Ground-state bootstrap of a soft mode with three components

On the whole of ℝ³, with ħ = 1, H = ½(p_x² + p_y² + p_z²) + V and
  V = 2(x² + y² + z²) − 0.25(x² + y² + z²)² + 0.5(x² + y² + z²)³ + 0.5xyz.
Bound the ground energy E₀ on both sides.

Bounds, including derived ones, are rounded outwards (lower ones down, upper ones up). Widths and growth factors come from the printed numbers, and keep two significant digits.

Expanded, V = 0.5x⁶ + 1.5x⁴y² + 1.5x⁴z² + 1.5x²y⁴ + 3x²y²z² + 1.5x²z⁴ + 0.5y⁶ + 1.5y⁴z² + 1.5y²z⁴ + 0.5z⁶ − 0.25x⁴ − 0.5x²y² − 0.5x²z² − 0.25y⁴ − 0.5y²z² − 0.25z⁴ + 0.5xyz + 2x² + 2y² + 2z². The ground state is invariant under (y, z) → (−y, −z), (x, z) → (−x, −z), (y, z) → (z, y) and (x, y) → (y, x). The partial derivatives of V are
  V_x = 3x⁵ + 6x³y² + 6x³z² + 3xy⁴ + 6xy²z² + 3xz⁴ − x³ − xy² − xz² + 0.5yz + 4x
  V_y = 3x⁴y + 6x²y³ + 6x²yz² + 3y⁵ + 6y³z² + 3yz⁴ − x²y − y³ − yz² + 0.5xz + 4y
  V_z = 3x⁴z + 6x²y²z + 6x²z³ + 3y⁴z + 6y²z³ + 3z⁵ − x²z − y²z − z³ + 0.5xy + 4z
Stationarity, ⟨[H, O]⟩ = 0, gives
  O = xp_x: ⟨p_x²⟩ = 3⟨x⁶⟩ + 6⟨x⁴y²⟩ + 6⟨x⁴z²⟩ + 3⟨x²y⁴⟩ + 6⟨x²y²z²⟩ + 3⟨x²z⁴⟩ − ⟨x⁴⟩ − ⟨x²y²⟩ − ⟨x²z²⟩ + 0.5⟨xyz⟩ + 4⟨x²⟩
So E₀ = ⟨ε⟩, with ε = 2x⁶ + 6x⁴y² + 6x⁴z² + 6x²y⁴ + 12x²y²z² + 6x²z⁴ + 2y⁶ + 6y⁴z² + 6y²z⁴ + 2z⁶ − 0.75x⁴ − 1.5x²y² − 1.5x²z² − 0.75y⁴ − 1.5y²z² − 0.75z⁴ + 1.25xyz + 4x² + 4y² + 4z².

Every state has ⟨O†O⟩ ≥ 0, and the ground state also has ⟨O†[H, O]⟩ ≥ 0, as O cannot lower its energy. For O = ∂_x + W, with a polynomial W, these are ⟨P⟩ ≥ 0 and ⟨N⟩ ≥ 0, where
  P = xV_x + W² − W_x, N = ½V_xx − 2WV_x + 0.5|∇W|², and likewise in the other variables.

From below:
  O = ∂_x + 2.1x + 0.07yz + 0.31x³ + 0.31xy² + 0.31xz²: P₁ = 3.0961x⁶ + 6.1922x⁴y² + 6.1922x⁴z² + 3.0961x²y⁴ + 6.1922x²y²z² + 3.0961x²z⁴ + 0.0434x³yz + 0.0434xy³z + 0.0434xyz³ + 0.302x⁴ + 0.302x²y² + 0.302x²z² + 0.0049y²z² + 0.794xyz + 7.48x² − 0.31y² − 0.31z² − 2.1
  O = ∂_y + 2.1y + 0.07xz + 0.31x²y + 0.31y³ + 0.31yz²: P₂ = 3.0961x⁴y² + 6.1922x²y⁴ + 6.1922x²y²z² + 3.0961y⁶ + 6.1922y⁴z² + 3.0961y²z⁴ + 0.0434x³yz + 0.0434xy³z + 0.0434xyz³ + 0.302x²y² + 0.0049x²z² + 0.302y⁴ + 0.302y²z² + 0.794xyz − 0.31x² + 7.48y² − 0.31z² − 2.1
  O = ∂_z + 2.1z + 0.07xy + 0.31x²z + 0.31y²z + 0.31z³: P₃ = 3.0961x⁴z² + 6.1922x²y²z² + 6.1922x²z⁴ + 3.0961y⁴z² + 6.1922y²z⁴ + 3.0961z⁶ + 0.0434x³yz + 0.0434xy³z + 0.0434xyz³ + 0.0049x²y² + 0.302x²z² + 0.302y²z² + 0.302z⁴ + 0.794xyz − 0.31x² − 0.31y² + 7.48z² − 2.1
  ε − 0.51P₁ − 0.51P₂ − 0.51P₃ = 0.420989x⁶ + 1.262967x⁴y² + 1.262967x⁴z² + 1.262967x²y⁴ + 2.525934x²y²z² + 1.262967x²z⁴ + 0.420989y⁶ + 1.262967y⁴z² + 1.262967y²z⁴ + 0.420989z⁶ − 0.066402x³yz − 0.066402xy³z − 0.066402xyz³ − 0.90402x⁴ − 1.810539x²y² − 1.810539x²z² − 0.90402y⁴ − 1.810539y²z² − 0.90402z⁴ + 0.03518xyz + 0.5014x² + 0.5014y² + 0.5014z² + 3.213
This equals 3.213 + Σ vᵀGv, where the positive pivots of G's Gaussian elimination show that it is a sum of squares:
  v = (xz², xy², x³, yz, x), G = [0.478967, 0.432967, 0.4169835, −0.033201, −0.4612695; 0.432967, 0.478967, 0.4169835, −0.033201, −0.4612695; 0.4169835, 0.4169835, 0.420989, −0.033201, −0.45201; −0.033201, −0.033201, −0.033201, 0.037461, 0.01759; −0.4612695, −0.4612695, −0.45201, 0.01759, 0.5014], pivots ≈ 0.48, 0.088, 0.040, 0.035, 0.0023
  v = (yz², y³, x²y, y), G = [0.454967, 0.4039835, 0.415, −0.462; 0.4039835, 0.420989, 0.392, −0.45201; 0.415, 0.392, 0.429, −0.444; −0.462, −0.45201, −0.444, 0.5014], pivots ≈ 0.45, 0.062, 0.042, 0.0031
  v = (z³, y²z, x²z, z), G = [0.420989, 0.404, 0.392, −0.45201; 0.404, 0.455, 0.415, −0.462; 0.392, 0.415, 0.429, −0.444; −0.45201, −0.462, −0.444, 0.5014], pivots ≈ 0.42, 0.067, 0.042, 0.0031
Hence E₀ ≥ 3.213.

From above:
  O = ∂_x + 2.8x: N₄ = −16.8x⁶ − 33.6x⁴y² − 33.6x⁴z² − 16.8x²y⁴ − 33.6x²y²z² − 16.8x²z⁴ + 13.1x⁴ + 14.6x²y² + 14.6x²z² + 1.5y⁴ + 3y²z² + 1.5z⁴ − 2.8xyz − 23.9x² − 0.5y² − 0.5z² + 5.92
  O = ∂_y + 2.8y: N₅ = −16.8x⁴y² − 33.6x²y⁴ − 33.6x²y²z² − 16.8y⁶ − 33.6y⁴z² − 16.8y²z⁴ + 1.5x⁴ + 14.6x²y² + 3x²z² + 13.1y⁴ + 14.6y²z² + 1.5z⁴ − 2.8xyz − 0.5x² − 23.9y² − 0.5z² + 5.92
  O = ∂_z + 2.8z: N₆ = −16.8x⁴z² − 33.6x²y²z² − 33.6x²z⁴ − 16.8y⁴z² − 33.6y²z⁴ − 16.8z⁶ + 1.5x⁴ + 3x²y² + 14.6x²z² + 1.5y⁴ + 14.6y²z² + 13.1z⁴ − 2.8xyz − 0.5x² − 0.5y² − 23.9z² + 5.92
  −ε − 0.2N₄ − 0.2N₅ − 0.2N₆ = 1.36x⁶ + 4.08x⁴y² + 4.08x⁴z² + 4.08x²y⁴ + 8.16x²y²z² + 4.08x²z⁴ + 1.36y⁶ + 4.08y⁴z² + 4.08y²z⁴ + 1.36z⁶ − 2.47x⁴ − 4.94x²y² − 4.94x²z² − 2.47y⁴ − 4.94y²z² − 2.47z⁴ + 0.43xyz + 0.98x² + 0.98y² + 0.98z² − 3.552
This equals −3.78 + Σ vᵀGv:
  v = (xyz, z², y², x², 1), G = [1.158, 0, 0, 0, 0.215; 0, 0.19, 0.166, 0.166, −0.174; 0, 0.166, 0.19, 0.166, −0.174; 0, 0.166, 0.166, 0.19, −0.174; 0.215, −0.174, −0.174, −0.174, 0.228], pivots ≈ 1.2, 0.19, 0.045, 0.035, 0.014
  v = (xz², xy², x³, x), G = [1.47, 1.167, 1.3055, −1.318; 1.167, 1.47, 1.3055, −1.318; 1.3055, 1.3055, 1.36, −1.33; −1.318, −1.318, −1.33, 1.328], pivots ≈ 1.5, 0.54, 0.067, 0.0012
  v = (yz², y³, x²y, y), G = [1.47, 1.3055, 1.167, −1.318; 1.3055, 1.36, 1.305, −1.33; 1.167, 1.305, 1.469, −1.318; −1.318, −1.33, −1.318, 1.328], pivots ≈ 1.5, 0.20, 0.18, 0.0010
  v = (z³, y²z, x²z, z), G = [1.36, 1.305, 1.305, −1.33; 1.305, 1.469, 1.167, −1.318; 1.305, 1.167, 1.469, −1.318; −1.33, −1.318, −1.318, 1.328], pivots ≈ 1.4, 0.22, 0.18, 7.9×10⁻⁴
Hence E₀ ≤ 3.78.

Give weight 1 to x, y and z and weight 3 to each momentum. Both conditions, for all O up to a total weight, and stationarity, for products of two such O, form a semidefinite program in the moments. Its least and greatest ⟨H⟩ bound E₀, and its duals are checked exactly. The width between the bounds is relative to the zero-point energy, E₀ − min V ≈ 3.31.

constraints | free moments | lower | upper | width | seconds
⟨V⟩ with position moments only | 8 | −0.0001 | none | — | 0.03
weight 3, without ⟨O†[H, O]⟩ ≥ 0 | 8 | 3.224 | none | — | 0.04
weight 3 (23 operators) | 11 | 3.224 | 3.64 | 0.13 | 0.08
weight 4 (47 operators) | 22 | 3.289 | 3.329 | 0.012 | 0.1
weight 5 (86 operators) | 38 | 3.30725 | 3.3093 | 6.2×10⁻⁴ | 0.4
weight 6 (150 operators) | 59 | 3.307743 | 3.307820 | 2.3×10⁻⁵ | 1
weight 7 (249 operators) | 92 | 3.30776300 | 3.30776311 | 3.3×10⁻⁸ | 4

Trial states give E₀ ≤ 3.320 (Hartree product) and E₀ ≤ 3.30776307 (24 oscillator states a variable). The bootstrap's upper bound passes the first at weight 5.

With constraints left out at weight 5, each bound's distance from the opposite end of the best interval, [3.30776300, 3.30776307], grows by the factor in brackets:

restriction | lower | upper
momenta appear in no product | 3.3011 (×13) | 3.63 (×210)
no O above weight 3 mixes variables | 3.269 (×76) | 3.51 (×130)
⟨O†O⟩ only without momenta | 2.70 (×1200) | 3.49 (×120)
⟨O†[H, O]⟩ ≥ 0 only to weight 4, stationarity kept | 3.30724 (×1.0) | 3.320 (×8.0)
⟨O†O⟩ only to weight 4 | 3.290 (×35) | 3.328 (×13)

The same constraints bound other means. The further columns are uncertified.

mean of | certified at weight 5 | a loose optimum at weight 3, without ⟨O†[H, O]⟩ ≥ 0 | Hartree product state
x² | [0.19701, 0.19742] | 0.2029 | 0.19
x²y² | [0.03661, 0.03674] | 0.041 | 0.038
x⁴ | [0.10986, 0.11017] | 0.1235 | 0.11
p_x² | [1.2818, 1.2832] | 1.23 | 1.29

The loose optimum has ⟨x⁴⟩/⟨x²⟩² = 3.00, while the true ratio is in [2.818, 2.839]. The covariance of x² and y² is in [−0.00237, −0.00207], so they are anticorrelated. The harmonic approximation min V + ½Σω, with min V ≈ 0 and ω ≈ 2, 2, 2, gives 3, which is provably too low.